Masses 1, 4, 4 and 4 with charges 1, 2, 3 and 3 in a 3D trap, at coupling 0.2

In the 3D continuum (ħ = 1), with no exchange symmetry imposed,
H = p₁²/2 + p₂²/8 + p₃²/8 + p₄²/8 + r₁²/2 + r₂² + 3r₃²/2 + 3r₄²/2 + 0.4/r₁₂ + 0.6/r₁₃ + 0.6/r₁₄ + 1.2/r₂₃ + 1.2/r₂₄ + 1.8/r₃₄.
Bound the lowest energy E.

Final and intermediate bounds are rounded outwards (lower ones down, upper ones up), with their coefficients rounded in the safe direction. Gaps come from the printed bounds.

1. No repulsion. Dropping the positive repulsion leaves independent oscillators, so E ≥ (3/2)(1 + √2/2 + √3/2 + √3/2) ≥ 5.158.

2. Tangents. By convexity in r², g/r ≥ 3g/(2d) − gr²/(2d³):
d = 1.7: 0.4/r₁₂ ≥ 0.3529 − 0.082r₁₂²/2
d = 1.6: 0.6/r₁₃ ≥ 0.5625 − 0.147r₁₃²/2
d = 1.6: 0.6/r₁₄ ≥ 0.5625 − 0.147r₁₄²/2
d = 1.3: 1.2/r₂₃ ≥ 1.3846 − 0.547r₂₃²/2
d = 1.3: 1.2/r₂₄ ≥ 1.3846 − 0.547r₂₄²/2
d = 1.3: 1.8/r₃₄ ≥ 2.0769 − 0.820r₃₄²/2
The potential is then at least 6.324 + Σ Kᵢⱼrᵢ·rⱼ/2, with K = [0.624, 0.082, 0.147, 0.147; 0.082, 0.824, 0.547, 0.547; 0.147, 0.547, 1.486, 0.82; 0.147, 0.547, 0.82, 1.486].

3. A sum of squares. For symmetric B and the mass matrix M, Σ ‖(∇ⱼ + (Br)ⱼ)ψ‖²/(2mⱼ) ≥ 0 says that the kinetic energy plus r·BM⁻¹Br/2 is at least (3/2)Σ Bᵢᵢ/mᵢ. B = [0.78, 0.05, 0.09, 0.09; 0.05, 1.68, 0.47, 0.47; 0.09, 0.47, 2.28, 0.66; 0.09, 0.47, 0.66, 2.28] leaves
K − BM⁻¹B = [0.010925, 0.00085, 0.004775, 0.004775; 0.00085, 0.00545, −0.00035, −0.00035; 0.004775, −0.00035, 0.014175, 0.004275; 0.004775, −0.00035, 0.004275, 0.014175],
which is diagonally dominant, hence nonnegative. Dropping it, E ≥ 6.324 + (3/2)(0.78 + 1.68/4 + 2.28/4 + 2.28/4) = 9.834.

4. A Gaussian trial state. In exp(−r·Cr/20), ⟨pᵢ²⟩ = 0.15Cᵢᵢ, and each Cartesian component has the covariance 5C⁻¹. A component of rᵢⱼ has the variance σ² = 5(C⁻¹ᵢᵢ + C⁻¹ⱼⱼ − 2C⁻¹ᵢⱼ), and ⟨1/rᵢⱼ⟩ = √(2/π)/σ. Take C = [8, 1, 1, 1; 1, 17, 5, 5; 1, 5, 22, 7; 1, 5, 7, 22], whose leading minors are 8, 135, 2763, 52515, with C⁻¹ = [6645, −285, −180, −180; −285, 3450, −585, −585; −180, −585, 2763, −738; −180, −585, −738, 2763]/52515.
Kinetic energy: 0.075(8 + 17/4 + 22/4 + 22/4) ≤ 1.7438
Trap: (15/2)(6645 + 2·3450 + 3·2763 + 3·2763)/52515 ≤ 4.3021
Repulsion: √(21006/π)·(0.4/√10665 + 0.6/√9768 + 0.6/√9768 + 1.2/√7383 + 1.2/√7383 + 1.8/√7002) ≤ 5.3525
So E ≤ 1.7438 + 4.3021 + 5.3525 ≤ 11.399.

Result: 9.834 ≤ E ≤ 11.399. The gap is 25.1% of the trial energy's rise above step 1, 6.241.

Second case. With no exchange symmetry imposed,
H = p₁²/2 + p₂²/8 + p₃²/8 + p₄²/8 + r₁²/2 + r₂² + 3r₃²/2 + 3r₄²/2 + 1/r₁₂ + 1.5/r₁₃ + 1.5/r₁₄ + 3/r₂₃ + 3/r₂₄ + 4.5/r₃₄.

1. No repulsion. Dropping the positive repulsion leaves independent oscillators, so E ≥ (3/2)(1 + √2/2 + √3/2 + √3/2) ≥ 5.15.

2. Tangents. By convexity in r², g/r ≥ 3g/(2d) − gr²/(2d³):
d = 2: 1/r₁₂ ≥ 0.75 − 0.125r₁₂²/2
d = 2: 1.5/r₁₃ ≥ 1.125 − 0.188r₁₃²/2
d = 2: 1.5/r₁₄ ≥ 1.125 − 0.188r₁₄²/2
d = 1.7: 3/r₂₃ ≥ 2.647 − 0.611r₂₃²/2
d = 1.7: 3/r₂₄ ≥ 2.647 − 0.611r₂₄²/2
d = 1.7: 4.5/r₃₄ ≥ 3.970 − 0.916r₃₄²/2
The potential is then at least 12.264 + Σ Kᵢⱼrᵢ·rⱼ/2, with K = [0.499, 0.125, 0.188, 0.188; 0.125, 0.653, 0.611, 0.611; 0.188, 0.611, 1.285, 0.916; 0.188, 0.611, 0.916, 1.285].

3. A sum of squares. B = [0.68, 0.09, 0.13, 0.13; 0.09, 1.35, 0.58, 0.58; 0.13, 0.58, 2, 0.82; 0.13, 0.58, 0.82, 2] leaves
K − BM⁻¹B = [0.026125, −0.004275, −0.0051, −0.0051; −0.004275, 0.021075, −0.00535, −0.00535; −0.0051, −0.00535, 0.0159, −0.005; −0.0051, −0.00535, −0.005, 0.0159],
which is diagonally dominant, hence nonnegative. Dropping it, E ≥ 12.264 + (3/2)(0.68 + 1.35/4 + 2/4 + 2/4) ≥ 15.29.

4. A Gaussian trial state. Take C = [6, 1, 2, 2; 1, 12, 6, 6; 2, 6, 18, 9; 2, 6, 9, 18], whose leading minors are 6, 71, 1038, 12933, with C⁻¹ = [2268, −27, −162, −162; −27, 1386, −306, −306; −162, −306, 1038, −399; −162, −306, −399, 1038]/12933.
Kinetic energy: 0.075(6 + 12/4 + 18/4 + 18/4) = 1.35
Trap: (15/2)(2268 + 2·1386 + 3·1038 + 3·1038)/12933 ≤ 6.535
Repulsion: √(5173.2/π)·(1/√3708 + 1.5/√3630 + 1.5/√3630 + 3/√3036 + 3/√3036 + 4.5/√2874) ≤ 10.513
So E ≤ 1.35 + 6.535 + 10.513 ≤ 18.40.

Result: 15.29 ≤ E ≤ 18.40. The gap is 23.5% of the trial energy's rise above step 1, 13.25.

Third case. With no exchange symmetry imposed,
H = p₁²/2 + p₂²/8 + p₃²/8 + p₄²/8 + r₁²/2 + r₂² + 3r₃²/2 + 3r₄²/2 + 2/r₁₂ + 3/r₁₃ + 3/r₁₄ + 6/r₂₃ + 6/r₂₄ + 9/r₃₄.

1. No repulsion. As in the last case.

2. Tangents. By convexity in r², g/r ≥ 3g/(2d) − gr²/(2d³):
d = 2.3: 2/r₁₂ ≥ 1.304 − 0.165r₁₂²/2
d = 2.2: 3/r₁₃ ≥ 2.045 − 0.282r₁₃²/2
d = 2.2: 3/r₁₄ ≥ 2.045 − 0.282r₁₄²/2
d = 2.1: 6/r₂₃ ≥ 4.285 − 0.648r₂₃²/2
d = 2.1: 6/r₂₄ ≥ 4.285 − 0.648r₂₄²/2
d = 2.1: 9/r₃₄ ≥ 6.428 − 0.972r₃₄²/2
The potential is then at least 20.392 + Σ Kᵢⱼrᵢ·rⱼ/2, with K = [0.271, 0.165, 0.282, 0.282; 0.165, 0.539, 0.648, 0.648; 0.282, 0.648, 1.098, 0.972; 0.282, 0.648, 0.972, 1.098].

3. A sum of squares. B = [0.48, 0.12, 0.23, 0.23; 0.12, 1.08, 0.67, 0.67; 0.23, 0.67, 1.66, 0.97; 0.23, 0.67, 0.97, 1.66] leaves
K − BM⁻¹B = [0.01055, −0.00205, 0.000275, 0.000275; −0.00205, 0.00855, −0.001025, −0.001025; 0.000275, −0.001025, 0.00875, 0.001775; 0.000275, −0.001025, 0.001775, 0.00875],
which is diagonally dominant, hence nonnegative. Dropping it, E ≥ 20.392 + (3/2)(0.48 + 1.08/4 + 1.66/4 + 1.66/4) ≥ 22.76.

4. A Gaussian trial state. Take C = [5, 1, 2, 2; 1, 10, 7, 7; 2, 7, 16, 10; 2, 7, 10, 16], whose leading minors are 5, 49, 527, 4560, with C⁻¹ = [972, 12, −78, −78; 12, 732, −198, −198; −78, −198, 527, −233; −78, −198, −233, 527]/4560.
Kinetic energy: 0.075(5 + 10/4 + 16/4 + 16/4) ≤ 1.163
Trap: (15/2)(972 + 2·732 + 3·527 + 3·527)/4560 ≤ 9.208
Repulsion: √(1824/π)·(2/√1680 + 3/√1655 + 3/√1655 + 6/√1655 + 6/√1655 + 9/√1520) ≤ 17.400
So E ≤ 1.163 + 9.208 + 17.400 ≤ 27.78.

Result: 22.76 ≤ E ≤ 27.78. The gap is 22.2% of the trial energy's rise above step 1, 22.63.